# Onsager's bound, improved by the squares of the random-phase approximation: 6 electrons in 5 orbitals of metaboric acid with its O1–B bond stretched to 1.50 Å

Metaboric acid (BHO₂, SMILES OB=O, with its heavy atoms numbered from the left), with its O1–B bond stretched from 1.30 to 1.50 Å. Bond lengths in Å: B–O3 1.20. We keep 6 electrons in 5 localized RHF/6-31G* orbitals, and freeze the other 16. Filled in the mean field: 1 = sp(O1), 2 = σ(O1–B), 3 = π(B–O3). Empty: 4 = σ*(O1–B), 5 = π*(B–O3). The exchange integrals (pq|pq) listed below are rounded up, to keep the repulsion positive.

H = Σ h_pq E_pq + ½ Σ (pq|rs) (E_pq E_rs − δ_qr E_ps), where E_pq = a†_p↑ a_q↑ + a†_p↓ a_q↓. It is defined by these rounded integrals, in millihartree, with h_pq = h_qp and (pq|rs) = (qp|rs) = (rs|pq). Any others are zero.
h11 = −3168, h22 = −3461, h33 = −2105, h44 = −2277, h55 = −1888, h12 = −298, h13 = −24, h14 = −69, h15 = 131, h23 = −19, h24 = −352, h25 = 2, h34 = −3, h35 = −62, h45 = 40
(11|11) = 859, (11|22) = 590, (11|33) = 204, (11|44) = 510, (11|55) = 300, (22|22) = 805, (22|33) = 269, (22|44) = 653, (22|55) = 392, (33|33) = 645, (33|44) = 304, (33|55) = 466, (44|44) = 595, (44|55) = 415, (55|55) = 477
(12|12) = 40, (13|13) = 2, (14|14) = 33, (15|15) = 22, (23|23) = 3, (24|24) = 160, (25|25) = 18, (34|34) = 7, (35|35) = 113, (45|45) = 43
(11|12) = 47, (11|13) = −3, (11|14) = −20, (11|15) = −98, (11|23) = 5, (11|24) = 163, (11|25) = −8, (11|34) = 2, (11|35) = 39, (11|45) = −27, (22|12) = 27, (22|13) = 7, (22|14) = 36, (22|15) = −34, (22|23) = 3, (22|24) = 132, (22|25) = −4, (22|34) = 7, (22|35) = 61, (22|45) = −20, (33|12) = −2, (33|13) = −11, (33|14) = 20, (33|15) = 24, (33|24) = −45, (33|25) = 2, (33|34) = −12, (33|35) = −131, (33|45) = 10, (44|12) = 12, (44|13) = 7, (44|14) = 31, (44|15) = −19, (44|24) = 57, (44|25) = −4, (44|34) = 8, (44|35) = 61, (44|45) = −9, (55|12) = 3, (55|13) = 2, (55|14) = 27, (55|15) = 17, (55|23) = 2, (55|24) = −51, (55|25) = 8, (55|34) = −3, (55|35) = −2, (55|45) = −6
(12|13) = −1, (12|14) = 19, (12|15) = −12, (12|23) = 4, (12|24) = 23, (12|25) = 3, (12|34) = −5, (12|45) = −20, (13|14) = 2, (13|15) = 2, (13|23) = −1, (13|24) = −4, (13|25) = −1, (13|34) = 2, (13|35) = 10, (13|45) = 2, (14|15) = 5, (14|23) = −2, (14|24) = −10, (14|25) = −8, (14|34) = 3, (14|35) = 5, (14|45) = 2, (15|23) = −2, (15|24) = −39, (15|34) = 2, (15|35) = −2, (15|45) = 9, (23|24) = 3, (23|25) = 6, (23|34) = −4, (23|45) = −10, (24|25) = −7, (24|34) = −1, (24|35) = −12, (24|45) = −11, (25|34) = −9, (25|35) = 2, (25|45) = −23, (34|35) = 8, (34|45) = 14, (35|45) = −6

Proved bounds are rounded outwards, the gaps between them come from the printed numbers, and a number after “at most” is rounded up. Means, estimates and other approximate numbers below are rounded one at a time, so a list of them can miss its exact total in the last digit, and one that shows as zero may just be small. The bounds and gains that are used to compare choices come from unrounded coefficients, so a proof with rounded ones can differ from them. Choices that are combined are tuned again together, so their gains do not simply add.

The aim is to bound the lowest energy E of 6 electrons from below, by writing H as nonnegative operators plus a one-electron operator. Write E12 for E_pq with p = 1 and q = 2, n1 = E11, T12 = E12 + E21 and |A|² = A†A.

## The repulsion as a sum of squares

Measure the densities from their mean-field values: δn1 = n1 − 2, δn2 = n2 − 2, δn3 = n3 − 2, δn4 = n4 and δn5 = n5. Let X_pq be δn_p for p = q and T_pq for p < q, and W = ½ Σ (pq|rs) X_pq X_rs, summed over p ≤ q and r ≤ s. Then H − W = Σ h_pq E_pq + J − S. Here J is the mean field's Hartree potential less its Hartree energy, and S = ½ Σ (pr|rq) E_pq is the self-interaction:
J = −8870 + 3306 n1 + 3328 n2 + 2236 n3 + 2934 n4 + 2316 n5 + 144 T12 − 14 T13 + 72 T14 − 216 T15 + 16 T23 + 500 T24 − 20 T25 − 6 T34 − 62 T35 − 74 T45
S = 478 n1 + 513 n2 + 385 n3 + 419 n4 + 336.5 n5 + 31.5 T12 − 4.5 T13 + 22.5 T14 − 33 T15 + 1.5 T23 + 90.5 T24 − 9.5 T25 − 2.5 T34 − 55.5 T35 − 4.5 T45

Completing the square in each X in turn (a Cholesky factorization) writes W as a sum of squares of Hermitian operators, whose weights are all positive: δn1 430, δn2 200, δn3 278, δn4 25, δn5 22, T12 17, T13 0.45, T14 5.8, T15 1.2, T23 0.29, T24 21, T25 1.2, T34 0.31, T35 11, T45 1.7. Dropping W, as Onsager did, leaves
H ≥ −8870 − 340 n1 − 646 n2 − 254 n3 + 238 n4 + 91.5 n5 − 185.5 T12 − 33.5 T13 − 19.5 T14 − 52 T15 − 4.5 T23 + 57.5 T24 − 8.5 T25 − 6.5 T34 − 68.5 T35 − 29.5 T45
A one-electron operator is least when the lowest eigenvectors of its matrix are filled with two electrons each. Its eigenvalues, rounded down, are −737.3, −300.2, −226.5, 104.9 and 248.4, so E ≥ −8870 − 2·737.3 − 2·300.2 − 2·226.5 = −11398. Here and below, weights and slacks are shown rounded, but the weights' signs and the bounds on the eigenvalues were checked in exact arithmetic.

## A trial state

H is small enough to diagonalize numerically, so we use the ground state and its energy to choose a short trial state, allowing up to seven configurations and 26 determinants in all. For an upper bound, mix these configurations, where |↑↓220⟩ means a†_1↑ a†_2↓ a†_3↑ a†_3↓ a†_4↑ a†_4↓ acting on the vacuum, and so on:
φ1 = |22200⟩
φ2 = |20220⟩
φ3 = |22002⟩
φ4 = |↑↑2↓↓⟩ − 2|↑↓2↑↓⟩ + |↑↓2↓↑⟩ + |↓↑2↑↓⟩ − 2|↓↑2↓↑⟩ + |↓↓2↑↑⟩
φ5 = |↑↓220⟩ − |↓↑220⟩
φ6 = |02220⟩
φ7 = |22↑0↓⟩ − |22↓0↑⟩
The determinant |22200⟩ has the energy −2·3168 − 2·3461 − 2·2105 + 859 + 805 + 645 + 4·590 + 4·204 + 4·269 − 2·40 − 2·2 − 2·3 = −10997. By the Slater–Condon rules, the lower triangle of ⟨φi|H + 10997|φj⟩ is
φ1: 0
φ2: 160, 1984
φ3: 113, 0, 1072
φ4: −234, −114, 0, 23286
φ5: 20, −440, 0, −18, 3500
φ6: 33, 40, 0, 120, −480, 1920
φ7: −2, 0, 256, 24, 0, 0, 1108
Take ψ = 100 φ1 − 8 φ2 − 11 φ3 + φ4 − 2 φ5 − 2 φ6 + 3 φ7. Then ⟨ψ|H + 10997|ψ⟩ = −294150 and ⟨ψ|ψ⟩ = 10227, so E ≤ −10997 − 294150/10227 ≤ −11025.7.

## Where the slack is

Dropping W treats every X as if it could stay at zero. But in |22200⟩ a transition density T_ia, from an orbital i to an emptier orbital a, has ⟨T_ia²⟩ = n_i − n_a, so the loss should be near ½ Σ (n_i − n_a)(ia|ia) = 33 + 22 + 160 + 18 + 7 + 113 = 353. The bounds are in fact about 372.3 apart, of which ⟨W⟩ in ψ is 309.9, and 62.3 is the one-electron operator's mean in ψ above its minimum. Rounding accounts for the remaining 0.1.

## Squares that nearly vanish on the ground state

The de-excitation E_ia gives zero on the mean-field state, so a square built around it wastes little. With a little T_ia added, w E_ia + c T_ia = (w + c) E_ia + c E_ai has the form of an annihilation operator of the random-phase approximation. For any C = Σ c_pq X_pq and w > 0,
|w E_ia + C|²/w = w E_ai E_ia + ½ (T_ia C + C T_ia) + C²/w + ½ [E_ai − E_ia, C].
The two middle terms come out of W. The commutator is a one-electron operator, by [E_pq, E_rs] = δ_qr E_ps − δ_ps E_rq. The first term has to be paid for by the gap between the two orbitals' levels, which are the coefficients of n_i and n_a in the bound on H above. The operator E_ai E_ia is at most 2, and vanishes if a is empty or i is full, so for any split w = u + v with u, v ≥ 0,
2u (2 − n_i) + 2v n_a − w E_ai E_ia ≥ 0.
Subtracting this from H raises level i by 2u and lowers level a by 2v. For an estimate take C = c T_ia alone. It uses up the term ½ K T_ia² of W, where K = (ia|ia), when c + c²/w = K/2, and its commutator c (n_a − n_i) then gains c for each electron that i has more than a. The levels meet when 2w + 2c reaches their gap Δ, which gives c = KΔ/(2K + 2Δ).

| excitation i → a | K | Δ | c | w | estimated gain |
| --- | --- | --- | --- | --- | --- |
| 1 → 4 | 33 | 578 | 15.6 | 273 | 31 |
| 1 → 5 | 22 | 431.5 | 10.5 | 205 | 21 |
| 2 → 4 | 160 | 884 | 67.7 | 374 | 135 |
| 2 → 5 | 18 | 737.5 | 9 | 360 | 18 |
| 3 → 4 | 7 | 492 | 3.5 | 243 | 7 |
| 3 → 5 | 113 | 345.5 | 42.6 | 130 | 85 |

Excitations that share an orbital have to share its distance from the Fermi level, so begin with the best set that share none, leaving out any that gains under a tenth as much as the largest. That is 2 → 4 and 3 → 5, for an estimated gain of 220. Once T_ia² is used up, W can stay positive only if its other terms with T_ia go too. So each further X_pq enters C with about (ia|pq)/(1 + 2c/w), less whatever any other squares already take of that coupling. Since all the levels have to fit around one Fermi level, we take w and its split into u and v from a numerical optimization of every coefficient, and then tune them to suit this rule for C.

For 2 → 4 take u = 210 and v = 0:
840 − 420 n2 − 210 E42E24 ≥ 0
|210 E24 + C24|²/210 ≥ 0, with C24 = 61.7 T24 + 103.3 δn1 + 84.1 δn2 − 30.5 δn3 + 36.9 δn4 − 32.2 δn5 + 14.5 T12 − 2.4 T13 − 6.2 T14 − 24.6 T15 + 1.9 T23 − 4.4 T25 − 0.5 T34 − 5 T35 − 7 T45
½ [E42 − E24, C24] = −61.7 n2 + 61.7 n4 + 3.1 T12 + 7.25 T14 + 0.25 T23 + 23.6 T24 + 3.5 T25 + 0.95 T34 − 2.2 T45

For 3 → 5 take u = 89 and v = 0:
356 − 178 n3 − 89 E53E35 ≥ 0
|89 E35 + C35|²/89 ≥ 0, with C35 = 39.1 T35 + 23.4 δn1 + 34.6 δn2 − 70.5 δn3 + 33.4 δn4 − 1.9 δn5 + 0.4 T12 + 5.3 T13 + 2.5 T14 − 1.7 T15 − 2.1 T24 + T25 + 4.2 T34 − 3.4 T45
½ [E53 − E35, C35] = −39.1 n3 + 39.1 n5 + 0.85 T13 + 2.65 T15 − 0.5 T23 + 1.7 T34 − 34.3 T35 + 2.1 T45

Subtract all these nonnegative operators from H. An exact Cholesky factorization confirms that what remains of W is still a sum of squares. Its terms in the T_ia² are roughly
16 T14² + 8.1 T15² + 0.12 T24² + 8.9 T25² + 3.3 T34² + 0.10 T35²
Dropping it leaves
H ≥ −10066 − 340 n1 − 164.3 n2 − 36.9 n3 + 176.3 n4 + 52.4 n5 − 188.6 T12 − 34.35 T13 − 26.75 T14 − 54.65 T15 − 4.25 T23 + 33.9 T24 − 12 T25 − 9.15 T34 − 34.2 T35 − 29.4 T45
Its eigenvalues, rounded down, are −468.5, −72.5, −26.8, 65.8 and 189.2, so E ≥ −10066 − 2·468.5 − 2·72.5 − 2·26.8 = −11201.6.

The lower bound is at most 175.9 below the upper bound. Evaluating each nonnegative part in ψ shows where that slack lies.

| part | slack |
| --- | --- |
| the bound on E42E24 | 2.9 |
| the square for 2 → 4 | 18.2 |
| the bound on E53E35 | 2.1 |
| the square for 3 → 5 | 19.5 |
| what remains of W | 76.5 |
| the one-electron part | 56.6 |
| rounding of the total and of the rows above | 0.1 |

## What to add next

- A square for another excitation takes its exchange integral out of W, but competes for the same gaps.
- The bound on E_ai E_ia is loose when both electrons have moved from i to a. Squares of pair operators can put that slack to use. A plain square leaves a loss of K − 2c = K²/(K + Δ), which is roughly twice the pair's true correlation energy, so they should win back about half of that.
- Any sum q of the δn is an integer, so q(q + 1) ≥ 0 and q(q − 1) ≥ 0. Subtracting a multiple of the first spends some of W to lower those orbitals' levels, and of the second to raise them, which can leave more room for u and v.
- A leftover term in T_ia lets the one-electron part mix i and a without paying any repulsion. Centring the squares on another density adds that density's potential, which can cancel the term.

With every coefficient optimized numerically, the inequalities used so far would give about −11197.1. The table has a selection of candidates. The last column is how much each candidate would add to that, optimized in the same way (computed, not proved).

| candidate | evidence | gain |
| --- | --- | --- |
| a square for 1 → 4 | what remains of W's T14² term is 31 in ψ, and level 4 is now 516 above level 1 | 27.1 |
| a square for 1 → 5 | what remains of W's T15² term is 16 in ψ, and level 5 is now 392 above level 1 | 23.3 |
| a square for 2 → 5 | what remains of W's T25² term is 17 in ψ, and level 5 is now 217 above level 2 | 11.7 |
| a square for 3 → 4 | what remains of W's T34² term is 6 in ψ, and level 4 is now 213 above level 3 | 8.1 |
| pair squares for 2 → 4 | ½ K²/(K + Δ) ≈ 12.3 | 15.5 |
| pair squares for 3 → 5 | ½ K²/(K + Δ) ≈ 13.9 | 18.1 |
| a downward shift of levels 3 and 5 | now at −37 and 52 | 0.0 |
| an upward shift of levels 3 and 5 | now at −37 and 52 | 0.9 |
| new centres | T35 has the coefficient −34, and level 5 is now 89 above level 3 | 47.9 |

Go through the best candidates in order of gain, keeping each that still adds enough to those already kept, up to three now and two more in a second and last round. What counts as enough is set afresh in each round, from its best gain and the distance to the upper bound. Take new centres, a square for 1 → 4 and a square for 1 → 5, for a bound of about −11105.0.

After that the others would add: a square for 2 → 5, 9.9; a square for 3 → 4, 5.4; pair squares for 2 → 4, 11.9; pair squares for 3 → 5, 10.3; a downward shift of levels 3 and 5, 0.0; an upward shift of levels 3 and 5, 1.5.

Take pair squares for 2 → 4 and pair squares for 3 → 5 as well, for a bound of about −11082.9.

## The improved proof

Start again from Onsager's form of H, with new weights and with operators D in place of the C. The weights are found as before, and the D follow the same rule as the C. With that rule and the rounding, the proof can fall short of the optimized bound.

With the pair operator P_p = a_p↓ a_p↑, the bound on E_ai E_ia still holds after subtracting 2u |P_i†|² + 2v |P_a|². Put in their place 2u |P_i† + t P_a†|² + 2v |P_a + t P_i|², which nearly vanish if −t is near the amplitude for moving the pair from i to a. Since 2 (P_a†P_i + P_i†P_a) = T_ia² − 2 E_ai E_ia + n_a − n_i, 2|P_i|² ≤ n_i and 2|P_a†|² ≤ 2 − n_a, that gives
2u (2 − n_i) + 2v n_a + ½ s (T_ia² + n_a − n_i) + u t² (2 − n_a) + v t² n_i − w E_ai E_ia ≥ 0,
where s = 2 (u + v) t and w = u + v + s. We round u t² and v t² up.

For 2 → 4 take u = 213, v = 20 and s = 58, so that t ≈ 0.12:
858.6 − 454.6 n2 + 65.7 n4 + 29 T24² − 291 E42E24 ≥ 0
|291 E24 + D24|²/291 ≥ 0, with D24 = 43.9 T24 + 118.2 δn1 + 102 δn2 − 35.6 δn3 + 44.7 δn4 − 37.8 δn5 + 17.1 T12 − 2.7 T13 − 6.1 T14 − 26.2 T15 + 2.1 T23 − 5.6 T25 − 0.3 T34 − 5.9 T35 − 7.8 T45
½ [E42 − E24, D24] = −43.9 n2 + 43.9 n4 + 3.05 T12 + 8.55 T14 + 0.15 T23 + 28.65 T24 + 3.9 T25 + 1.05 T34 − 2.8 T45

For 3 → 5 take u = 115, v = 0 and s = 39, so that t ≈ 0.17:
466.8 − 249.5 n3 + 16.1 n5 + 19.5 T35² − 154 E53E35 ≥ 0
|154 E35 + D35|²/154 ≥ 0, with D35 = 30.6 T35 + 30.6 δn1 + 45.7 δn2 − 94.8 δn3 + 44.3 δn4 − 2.8 δn5 + 0.1 T12 + 7.1 T13 + 2.4 T14 − 1.8 T15 + 0.1 T23 − 3.1 T24 + 1.4 T25 + 5.7 T34 − 4.4 T45
½ [E53 − E35, D35] = −30.6 n3 + 30.6 n5 + 0.9 T13 + 3.55 T15 − 0.7 T23 + 0.05 T25 + 2.2 T34 − 46 T35 + 2.85 T45

For 1 → 4 take u = 37 and v = 23:
148 − 74 n1 + 46 n4 − 60 E41E14 ≥ 0
|60 E14 + D14|²/60 ≥ 0, with D14 = 13.3 T14 − 9 δn1 + 27.3 δn2 + 14.5 δn3 + 22.1 δn4 + 17.4 δn5 + 13.9 T12 + 1.1 T13 + 1.7 T15 − 1.3 T23 − 1.2 T24 − 5.7 T25 + 1.9 T34 + 0.9 T35 + T45
½ [E41 − E14, D14] = −13.3 n1 + 13.3 n4 + 0.6 T12 − 0.95 T13 − 15.55 T14 − 0.5 T15 + 6.95 T24 + 0.55 T34 + 0.85 T45

For 1 → 5 take u = 40 and v = 0:
160 − 80 n1 − 40 E51E15 ≥ 0
|40 E15 + D15|²/40 ≥ 0, with D15 = 7.2 T15 − 55.4 δn1 − 11.8 δn2 + 10.7 δn3 − 8.2 δn4 + 6.7 δn5 − 7.1 T12 + 1.2 T13 + 1.1 T14 − 1.1 T23 − 3.6 T24 − 0.5 T25 + 1.4 T34 − 0.5 T35 + 5.5 T45
½ [E51 − E15, D15] = −7.2 n1 + 7.2 n5 + 0.25 T12 + 0.25 T13 − 2.75 T14 − 31.05 T15 − 3.55 T25 + 0.6 T35 + 0.55 T45

To recentre, replace each X by X − x in the D and in what remains of W, and each E_ia in its square by E_ia − x_ia/2. These squares stay nonnegative, and the commutators don't change. The x are tuned numerically along with the weights, and x_ia tends to have the opposite sign to the leftover coefficient of T_ia:
−0.04 for δn1, −0.04 for δn2, −0.06 for δn3, 0.04 for δn4, 0.1 for δn5, 0.06 for T12, 0.08 for T13, 0.02 for T14, 0.1 for T15, −0.08 for T23, −0.02 for T24, 0.1 for T25, 0.3 for T34, 0.1 for T35, 0.1 for T45
The old squares minus the new ones is linear in the X, and joins the one-electron part. It is Σ (pq|rs) x_pq (X_rs − ½ x_rs) + ½ Σ (w − 2s) x_ia (T_ia − ½ x_ia). That comes to
87.1769 − 30.08 n1 − 4.2 n2 − 11.66 n3 + 6.6 n4 + 11.2 n5 − 4.54 T12 + 3.18 T13 + 6.32 T14 + 10.76 T15 − 2.1 T23 − 23.45 T24 − 2.4 T25 + 4.24 T34 + 24.14 T35 + 6.84 T45

Subtract all these nonnegative operators from H. An exact Cholesky factorization confirms that what remains of W is still a sum of squares. Its terms in the T_ia² are roughly
0.056 T14² + 0.076 T15² + 0.067 T24² + 8.3 T25² + 3.2 T34² + 0.18 T35²
Dropping it leaves
H ≥ −10416.2231 − 195.58 n1 − 151.7 n2 + 14.44 n3 + 75.7 n4 + 48.8 n5 − 193.94 T12 − 30.52 T13 − 3.43 T14 − 13.24 T15 − 6.05 T23 − 1.55 T24 − 11.3 T25 − 6.06 T34 + 1.04 T35 − 24.11 T45
Its eigenvalues, rounded down, are −371.5, 2.5, 34.7, 35.4 and 90.4, so E ≥ −10416.2231 − 2·371.5 + 2·2.5 + 2·34.7 = −11084.8231.

The lower bound is at most 59.2 below the upper bound. Evaluating each nonnegative part in ψ shows where that slack lies.

| part | slack |
| --- | --- |
| the bound on E42E24 | 1.6 |
| the square for 2 → 4 | 5.4 |
| the bound on E53E35 | 1.0 |
| the square for 3 → 5 | 4.7 |
| the bound on E41E14 | 0.8 |
| the square for 1 → 4 | 6.3 |
| the bound on E51E15 | 0.1 |
| the square for 1 → 5 | 4.0 |
| what remains of W | 28.7 |
| the one-electron part | 6.3 |
| rounding of the total and of the rows above | 0.3 |

## Result

So, rounding outwards, −11084.9 ≤ E ≤ −11025.7 is proved for this Hamiltonian. The window is 59.2 millihartree wide, against the 28.7 by which the upper bound lies below the mean-field determinant. Diagonalizing in floating point gives E ≈ −11027.8, which isn't part of the proof.